Two equal rooms joined by one door

The hard box 0 < x < 16, 0 < y < 12 has a thin hard wall at x = 8, open for 1 < y < 7. Bound the lowest levels of the continuum −∇².

Bounds, including those on the lowest level's shift, are rounded outwards (lower ones down, upper ones up). Gaps and the shift come from the printed numbers.

Without the wall, the first levels are 25π²/2304 = 0.1071 and 13π²/576 = 0.22275. With the door shut, the first is 13π²/576 = 0.22275. At energy E, the mode sin qy with q = mπ/12 has κ = √(q² − E), and with unit value at the wall and zero at both ends, its slope drops there by D = 2κ coth 8κ.

Weinstein's method lowers the levels by relaxing ψ = 0 on the wall to the single condition ∫gψ dy = 0. Take g = 1 on (0, 0.75), 5 on (0.75, 1), 12 on (7, 7.25) and 1 on (7.25, 12), so that G = ∫g sin qy dy = [1 + 4 cos(3q/4) − 5 cos(q) + 12 cos(7q) − 11 cos(29q/4) − cos(12q)]/q. At E = 0.155:

m | κ | D | G | G²/D ≤
1 | 0.294043i | −0.58357 | 5.8194 | −58.03
2 | 0.3452 | 0.6959 | −4.3927 | 27.73
3 | 0.6796 | 1.359 | 1.438 | 1.53
4 | 0.9704 | 1.941 | 3.325 | 5.70
5 | 1.2484 | 2.497 | 1.767 | 1.26
6 | 1.5207 | 3.041 | −1.705 | 0.96
7 | 1.790 | 3.580 | 4.035 | 4.55
8 | 2.057 | 4.114 | 2.877 | 2.02
9 | 2.323 | 4.646 | −0.672 | 0.10
10 | 2.588 | 5.176 | 0.873 | 0.15

The later terms add at most 13.56, for a total of at most −0.47. A negative total means that the constraint removes the one level below E, so λ₁ ≥ 0.155. From above, let ψ solve −∇²ψ = Eψ in each room. Across the door it is piecewise linear, with 0 at the ends and 1 at 1.5, 3 at 4 and 2 at 6.5. Its transform is F = [−2 sin(q) + 6/5 sin(3q/2) + 6/5 sin(4q) + 18/5 sin(13q/2) − 4 sin(7q)]/q². At E = 0.163:

m | κ | D | F | F²D ≤
1 | 0.307345i | −0.7557 | 10.0134 | −75.77
2 | 0.3334 | 0.6733 | 7.135 | 34.28
3 | 0.6737 | 1.347 | −1.302 | 2.29
4 | 0.96624 | 1.9325 | −2.9503 | 16.83
5 | 1.245 | 2.490 | −0.024 | 0.01
6 | 1.518 | 3.036 | 0.123 | 0.05
7 | 1.7876 | 3.575 | −1.090 | 4.25
8 | 2.055 | 4.110 | −0.237 | 0.24
9 | 2.3213 | 4.643 | 0.420 | 0.82
10 | 2.5867 | 5.173 | −0.637 | 2.10

The later terms add at most 12.68, for a total of at most −2.22. This has the sign of ∫|∇ψ|² − Eψ², so λ₁ ≤ 0.163. With several functions of each kind the sums become matrices, whose negative eigenvalues count the levels. The first row below starts afresh, with a constant g on each piece of wall and a single hat function in each door, and later rows subdivide these, most finely near the wall's tips. Levels that the first row already fixes to within 0.05% are left out.

functions g, ψ | λ₁ | λ₃ | λ₅ | λ₁'s gap/shift | time
2, 1 | 0.144 to 0.172 | 0.365 to 0.379 | 0.478 to 0.523 | 44% | 0.1 s
7, 5 | 0.1580 to 0.1612 | 0.3677 to 0.3711 | 0.5025 to 0.5073 | 5.0% | 0.1 s
14, 11 | 0.15891 to 0.15950 | 0.3685 to 0.3692 | 0.5038 to 0.5047 | 0.93% | 0.2 s
29, 23 | 0.159116 to 0.159184 | 0.3686 to 0.3688 | 0.5040 to 0.5042 | 0.11% | 0.4 s

The shift of λ₁ from the shut room is 0.06356 to 0.06364, and the table divides by the first. This shift is also the splitting from the lowest odd state, since that ignores the door.